Boundary terms in a cluster bound for the Hubbard model on the kagome bilayer at n = 1

Spin-½ electrons move on an infinite two-dimensional lattice with sites A, B, C, D, E and F in each cell. Each cell's bonds, with the far end's cell offset in brackets, are of two types:
  α: A–B, A–C, B–C, D–E, D–F, E–F, B–A(1,0), E–D(1,0), C–A(0,1), F–D(0,1), B–C(1,−1), E–F(1,−1)
  β (between the layers): A–D, B–E, C–F
Each site has five bonds.

  H = −Σ_bonds t T_ij + Σ_sites U d_i,

with T_ij = Σ_σ (c†_iσ c_jσ + h.c.), n_i = n_i↑ + n_i↓ and d_i = n_i↑ n_i↓. Here t = 1 and U = 10. There is n = 1 electron per site, and e is the ground-state energy per site.

Take the cluster A01 B01 C01 E01 C10, with sites numbered 1 to 5 in that order. Sites are named by position, so B10 is site B of cell (1,0). Which equalities between the means of equivalent operators raise its lower bound on e most, once the weights of H's own terms are optimized?

Bounds are rounded outwards (lower ones down, upper ones up). Gaps and percentages come from the printed numbers.

Averaging a ground state over the lattice's symmetries keeps its energy and gives equivalent terms equal means. All sites are equivalent. So if a cluster operator h has the same total coefficient, for each type of term, as one cell of H − μ Σ n_i, then 6e − 6μ = ⟨h⟩, which is at least the lowest level λ of h over all sectors of particle number and Sᶻ. Each bound has its own best μ, and a cluster's means refer to a mixture of the lowest states of h with the right density. The cluster has the bonds α 12 13 23 25, β 24. Equal weights give
  h = −3(T_12 + T_13 + T_23 + T_24 + T_25) + 12(d_1 + d_2 + d_3 + d_4 + d_5) − μ[1.2(n_1 + n_2 + n_3 + n_4 + n_5)],
and e ≥ −1.2614 at μ ≈ 3.45. The largest sector has 100 states. Some of the means that should agree are (uncertified)
  d_1 0.073, d_2 0.139, d_3 0.073, d_4 0.080, d_5 0.080;
  T_12 0.436, T_13 1.385, T_23 0.436, T_25 1.021;
  n_1 0.955, n_2 1.023, n_3 0.955, n_4 1.033, n_5 1.033.
The optimized weights, at μ = 5.69, round to
  h = −7.99(T_12 + T_23)/2 − 1.82 T_13 − 2.19 T_25 − 3 T_24 + 16.1(d_1 + d_3)/2 + 41.11 d_2 + 2.86 d_4 − 0.07 d_5 − 11.24(n_1 + n_3)/2 − 21.57 n_2 − 1.44 n_4 + 0.11 n_5.
With 0, 1, 2, … electrons the lowest levels are about 0.00, −24.08, −34.69, −37.49, −39.532, −39.533, −39.532, −38.76, −35.13, −30.00, −8.28. The proved minimum gives e ≥ [−39.5329 + 5.69 × 6]/6 ≥ −0.8989. A separate certificate, not shown, has less rounded coefficients, and its own minimum over all particle numbers gives −0.8985.

Upper bounds come from trial states. Uncorrelated sites, filled at random so as to minimize just the on-site terms, have energy 0. A Hartree–Fock state (local spins up to 0.46, hardly any net spin) gives e ≤ −0.3857. Separate strips holding 11/15 of the bonds, in matrix-product states of bond dimension 120, give e ≤ −0.3778. A gap is the distance from a lower bound to −0.3857, relative to the energy 0.3857 gained over the uncorrelated sites.

If operators O₁ and O₂ are equivalent in the lattice, a multiple of O₁ − O₂ may be added to h, and the best one forces ⟨O₁⟩ = ⟨O₂⟩. We write S_i for the spin at i, X_ij = Σ_σ (c†_iσ c_jσ + h.c.) n_i,−σ, Y_ij = Σ_σ (c†_iσ c_jσ + h.c.)(n_i,−σ − n_j,−σ)² and S_ij = ½ c†_i σ c_j + h.c. (σ being the Pauli matrices). For the five types of operator whose means disagree most, among simple ones on up to three orbitals, imposing just the most violated relation gives
  X_54 − X_43, with mean 0.194: e ≥ −0.8886;
  n_2 T_45 − n_2 T_34, with mean 0.154: e ≥ −0.8918;
  T_45 − T_34, with mean 0.149: e ≥ −0.8922;
  n_1 T_45 − n_5 T_14, with mean 0.127: e ≥ −0.8949;
  n_3 T_45 − n_5 T_34, with mean 0.127: e ≥ −0.8949.
Each step below makes such trials and keeps the best, reoptimizing all coefficients. An arrow is a translation, and ~ another symmetry.
step | O₁ | O₂ | their sites | ⟨O₁⟩, ⟨O₂⟩ before | both after | lower bound | its rise as a share of the starting gap
1 | X_54 | X_43 | C10 E01 ~ E01 C01 | 0.139, −0.055 | 0.041 | −0.8886 | 1.9%
2 | X_45 | X_41 | E01 C10 ~ E01 A01 | 0.124, −0.111 | 0.019 | −0.8818 | 1.3%
3 | Y_13 | Y_25 | A01 C01 ~ B01 C10 | 0.549, 0.448 | 0.487 | −0.8619 | 3.9%
4 | S_1·S_3 | S_2·S_5 | A01 C01 ~ B01 C10 | −0.128, −0.218 | −0.176 | −0.8559 | 1.2%
5 | S_3·S_12 | S_2·S_13 | C01 A01 B01 ~ B01 A01 C01 | −0.092, −0.162 | −0.121 | −0.8474 | 1.7%
6 | n_5 T_34 | n_3 T_45 | C10 C01 E01 ~ C01 E01 C10 | −0.073, −0.177 | −0.111 | −0.8466 | 0.2%
7 | X_13 | X_52 | A01 C01 ~ C10 B01 | 0.348, 0.293 | 0.311 | −0.8436 | 0.6%
8 | X_31 | X_25 | C01 A01 ~ B01 C10 | 0.363, 0.292 | 0.312 | −0.8345 | 1.8%
9 | X_15 | X_51 | A01 C10 ~ C10 A01 | −0.008, −0.131 | −0.063 | −0.8322 | 0.4%
10 | X_35 | X_53 | C01 C10 ~ C10 C01 | 0.080, −0.066 | −0.022 | −0.8280 | 0.8%
11 | S_1·S_23 | S_2·S_13 | A01 B01 C01 ~ B01 A01 C01 | −0.076, −0.114 | −0.098 | −0.8250 | 0.6%
12 | X_32 | X_25 | C01 B01 ~ B01 C10 | 0.339, 0.310 | 0.320 | −0.8232 | 0.4%
13 | X_14 | X_45 | A01 E01 ~ E01 C10 | 0.060, −0.020 | −0.017 | −0.8220 | 0.2%
14 | n_2 T_45 | n_2 T_14 | B01 E01 C10 ~ B01 A01 E01 | −0.119, −0.217 | −0.157 | −0.8205 | 0.3%
15 | X_34 | X_54 | C01 E01 ~ C10 E01 | 0.035, −0.019 | −0.001 | −0.8188 | 0.3%

At step 8 the largest mismatch, 0.073 between n_2 S_1·S_4 and n_2 S_3·S_4, would have gained 0.0004, against 0.0091 for the one kept.

Optimizing the weights of H's terms imposes 11 relations and gives −0.8985. Whole families, with P_ij = c†_i↑ c†_i↓ c_j↓ c_j↑ + h.c. and R_kij = c†_k↑ c†_k↓ (c_i↓ c_j↑ + c_j↓ c_i↑) + h.c., add to that:
family | more relations | lower bound | share of that gap closed
+ X_ij | 15 | −0.8513 | 9.2%
+ S_k·S_ij | 13 | −0.8658 | 6.4%
+ Y_ij | 5 | −0.8721 | 5.1%
+ d_k S_i·S_j | 13 | −0.8787 | 3.9%
+ n_k T_ij | 13 | −0.8794 | 3.7%
+ R_kij | 13 | −0.8814 | 3.3%
+ n_i d_j | 15 | −0.8834 | 2.9%
+ n_i n_j | 5 | −0.8842 | 2.8%
+ d_k T_ij | 13 | −0.8876 | 2.1%
+ T_ij | 2 | −0.8884 | 2.0%
+ n_k S_i·S_j | 13 | −0.8914 | 1.4%
+ P_ij | 5 | −0.8929 | 1.1%
+ d_i d_j | 5 | −0.8935 | 1.0%
+ S_i·S_j | 5 | −0.8936 | 1.0%
+ n_k n_i n_j | 2 | −0.8976 | 0.2%
+ the families on up to two orbitals together | 57 | −0.8153 | 16%
+ the families on up to three orbitals together | 137 | −0.7979 | 20%
The first eight families' largest mismatches at the optimized weights are X_54 0.139 against X_41 −0.055; S_3·S_12 −0.078 against S_2·S_13 −0.157; Y_13 0.538 against Y_25 0.445; d_3 S_1·S_2 0.003 against d_2 S_1·S_3 −0.008; n_2 T_45 −0.070 against n_2 T_34 −0.224; R_524 0.012 against R_124 −0.033; n_5 d_2 0.067 against n_1 d_3 0.051; n_2 n_5 0.967 against n_1 n_3 0.940.
The last row took 21 s from a warm start, and the 15 chosen relations reach 79% of its gain over their starting point.

The gap 0.4122 of the best bound splits among the terms of H by the difference of their uncertified means:
term | coefficient per site | mean in the bound | in the best trial state | part of the gap
d_i | 10 | 0.0784 | 0.0360 | −0.424
T_ij on α bonds | −2 | 0.6056 | 0.2835 | 0.644
T_ij on β bonds | −0.5 | 0.7421 | 0.3573 | 0.192

Result: −0.7979 ≤ e ≤ −0.3857, a gap of 107%. The lower bound comes from adding the families on up to three orbitals together, by a separate certificate that is not shown.